Intermediate Hamiltonians for a rounded exponential well

In the continuum in three dimensions, H = −∇² + V(r) (ħ = 1, mass ½), with V(r) = −15(1 + r)e^(−r). Bound the lowest level E with ℓ = 0 and with ℓ = 1, by splitting off a solvable Coulomb Hamiltonian H₀ and projecting the rest on N functions. Errors, in brackets, are relative to the binding energy.

Bounds are rounded outwards (lower ones down, upper ones up), and the Sturmians' κ and Z in the safe direction. Errors come from the printed numbers.

Write H = H₀ + W with W > 0. By Cauchy–Schwarz, W ≥ Σ|i⟩(B⁻¹)ᵢⱼ⟨j| for any N functions, where Bᵢⱼ = ⟨i|1/W|j⟩. Bazley takes H₀'s lowest eigenstates, so the levels are bounded below by those of an N×N matrix, but capped at the first level of H₀ that is left out. Ritz's upper bound uses ⟨i|W|j⟩ in place of B⁻¹. Integrals and eigenvalues are enclosed in interval arithmetic, and errors are measured from the middle of a validated node count's interval. The tables give that matrix's lowest eigenvalue, the cap, and the resulting bounds.

For ℓ = 0, −9.20683952 < E < −9.20683950, and the next level is between −4.269 and −4.268. The base potential −13/r leaves W = 13/r − 15(1 + r)e^(−r). H₀'s levels begin −42.25, −169/16 and −169/36, and its first two reduced radial functions are r e^(−13r/2) and (1 − 13r/4)r e^(−13r/4). In the first, ⟨1/W⟩ ≈ 0.02852323, whose inverse 35.0591 replaces ⟨W⟩ = 2685917/38416 ≈ 69.9166. For N = 2, with normalized functions, B ≈ [[0.0285232, −0.0284321], [−0.0284321, 0.766497]] and B⁻¹ ≈ [[36.4053, 1.35040], [1.35040, 1.35473]].
N | matrix's lowest | cap | lower | Ritz | lower, next level
1 | −7.191 | −169/16 | −10.57 (15%) | 27.7 (401%) | −10.57 (148%)
2 | −9.683 | −169/36 | −9.69 (5.2%) | −9.07 (1.5%) | −5.37 (26%)
3 | −9.565 | −169/64 | −9.57 (3.9%) | −9.09 (1.3%) | −4.99 (17%)
4 | −9.527 | −1.69 | −9.53 (3.5%) | −9.10 (1.2%) | −4.76 (12%)
6 | −9.504 | −169/196 | −9.51 (3.3%) | −9.107 (1.1%) | −4.64 (8.7%)
The cap sets the lower bound on E at N = 1.

The deeper base −42/r, tuned for N = 6, has the levels −441, −441/4 and −49. In its lowest state, ⟨1/W⟩ ≈ 0.001760622, whose inverse 567.981 replaces ⟨W⟩ = 2964261762/3418801 ≈ 867.047. For N = 2, with normalized functions, B ≈ [[0.00176062, −0.000694505], [−0.000694505, 0.00767432]] and B⁻¹ ≈ [[589.008, 53.3036], [53.3036, 135.129]].
N | matrix's lowest | cap | lower | Ritz | lower, next level
1 | 127.0 | −441/4 | −111 (1110%) | 427 (4740%) | −111 (2500%)
2 | 5.01 | −49 | −49.0 (432%) | 13.2 (243%) | −49.0 (1050%)
3 | −7.692 | −441/16 | −27.6 (200%) | −6.53 (29%) | −27.6 (547%)
4 | −9.21446 | −17.64 | −17.64 (92%) | −9.09 (1.3%) | −17.7 (315%)
6 | −9.24902 | −9 | −9.250 (0.47%) | −9.179 (0.30%) | −9.00 (111%)
The cap sets the lower bound on E at N = 1, 2, 3 and 4.

Bound Coulomb states are not complete, but the Sturmians Sₙ, which are r e^(−κr) times Laguerre polynomials orthonormal in the weight 1/r, are. With a base −Z/r, they make H₀ + κ² diagonal, with entries 2κ(n + 1) − Z for n = 0, 1, …. Projecting W on Sₙ/r then proves E ≥ −κ² if that diagonal plus B⁻¹ is positive, and no omitted entry is negative. Any Z ≥ 13 keeps W positive, and Z is taken about as large as the omitted entries allow. The Ritz column uses its own κ, at which −κ² is its result. For N = 1, κ = 3.25 and Z = 13 give the entries −6.5 and 0, and B⁻¹ ≈ 7.37769 lifts the first to 0.88. For N = 2, κ = 3.036 and Z = 18.2 give the entries −12.128, −6.056 and 0.016. Then B ≈ [[0.07630989, −0.01902564], [−0.01902564, 0.1061797]], and the sum [[1.58927, 2.45791], [2.45791, 3.80241]] has determinant 0.0017.
N | κ | Z | lower | Sturmian Ritz | time
1 | 3.25 | 13 | −10.57 (15%) | −6.50 (29%) | 0.4 s
2 | 3.036 | 18.2 | −9.218 (0.12%) | −8.98 (2.5%) | 0.2 s
3 | 3.03449 | 24 | −9.2082 (0.015%) | −9.1978 (0.098%) | 0.3 s
4 | 3.034304 | 30 | −9.20701 (0.0019%) | −9.2044 (0.026%) | 0.4 s
6 | 3.03427779 | 42 | −9.2068418 (0.000025%) | −9.206827 (0.00014%) | 0.7 s
From below, two Sturmians beat the best result with six bound states.

For ℓ = 1, −6.1920049 < E < −6.1920048, and the next level is between −2.438 and −2.437. With the base −13/r, H₀'s levels begin −169/16, −169/36 and −169/64, and its first two reduced radial functions are r²e^(−13r/4) and (1 − 13r/12)r²e^(−13r/6). In the first, ⟨1/W⟩ ≈ 0.480056, whose inverse 2.08309 replaces ⟨W⟩ = 2163031/243000 ≈ 8.90136. For N = 2, with normalized functions, B ≈ [[0.4800558, −0.5806468], [−0.5806468, 1.953907]] and B⁻¹ ≈ [[3.25199, 0.966402], [0.966402, 0.798983]].
N | matrix's lowest | cap | lower | Ritz | lower, next level
1 | −8.479 | −169/36 | −8.48 (37%) | −1.66 (73%) | −4.70 (93%)
2 | −7.565 | −169/64 | −7.57 (22%) | −5.72 (7.6%) | −3.65 (50%)
3 | −7.249 | −1.69 | −7.25 (17%) | −5.90 (4.7%) | −3.64 (49%)
4 | −7.114 | −169/144 | −7.12 (15%) | −5.96 (3.7%) | −3.63 (49%)
6 | −7.002 | −169/256 | −7.01 (13%) | −6.00 (3.1%) | −3.61 (48%)

The deeper base −39/r, tuned for N = 6, has the levels −95.0625, −42.25 and −1521/64. In its lowest state, ⟨1/W⟩ ≈ 0.00741917, whose inverse 134.786 replaces ⟨W⟩ ≈ 175.594. For N = 2, with normalized functions, B ≈ [[0.00741917, −0.00305107], [−0.00305107, 0.0213827]] and B⁻¹ ≈ [[143.188, 20.4313], [20.4313, 49.6821]].
N | matrix's lowest | cap | lower | Ritz | lower, next level
1 | 39.72 | −42.25 | −42.3 (583%) | 80.6 (1400%) | −42.3 (1640%)
2 | −1.056 | −1521/64 | −23.8 (284%) | 1.99 (132%) | −23.8 (876%)
3 | −5.906 | −15.21 | −15.21 (146%) | −5.64 (8.9%) | −15.3 (528%)
4 | −6.192291 | −169/16 | −10.57 (71%) | −6.1903 (0.028%) | −10.57 (334%)
6 | −6.192372 | −1521/256 | −6.19238 (0.0061%) | −6.19121 (0.013%) | −5.95 (144%)
The cap sets the lower bound on E at N = 1, 2, 3 and 4.

With Sturmians, the entries are 2κ(n + 2) − Z. For N = 1, κ = 2.504 and Z = 14.9 give the entries −4.884 and 0.124, and B⁻¹ ≈ 4.88565 lifts the first to 0.0017. For N = 2, κ = 2.4907 and Z = 19.9 give the entries −9.9372, −4.9558 and 0.0256. Then B ≈ [[0.095938531, −0.021235414], [−0.021235414, 0.10568458]], and the sum [[0.9712971, 2.191866], [2.191866, 4.946734]] has determinant 0.00047.
N | κ | Z | lower | Sturmian Ritz | time
1 | 2.504 | 14.9 | −6.271 (1.3%) | −5.29 (15%) | 50 ms
2 | 2.4907 | 19.9 | −6.204 (0.19%) | −6.161 (0.50%) | 0.1 s
3 | 2.48889 | 24 | −6.1946 (0.042%) | −6.170 (0.36%) | 0.3 s
4 | 2.488423 | 29 | −6.19225 (0.0040%) | −6.1884 (0.058%) | 0.5 s
6 | 2.4883763 | 39 | −6.192017 (0.00020%) | −6.19182 (0.0030%) | 0.7 s
From below, four Sturmians beat the best result with six bound states.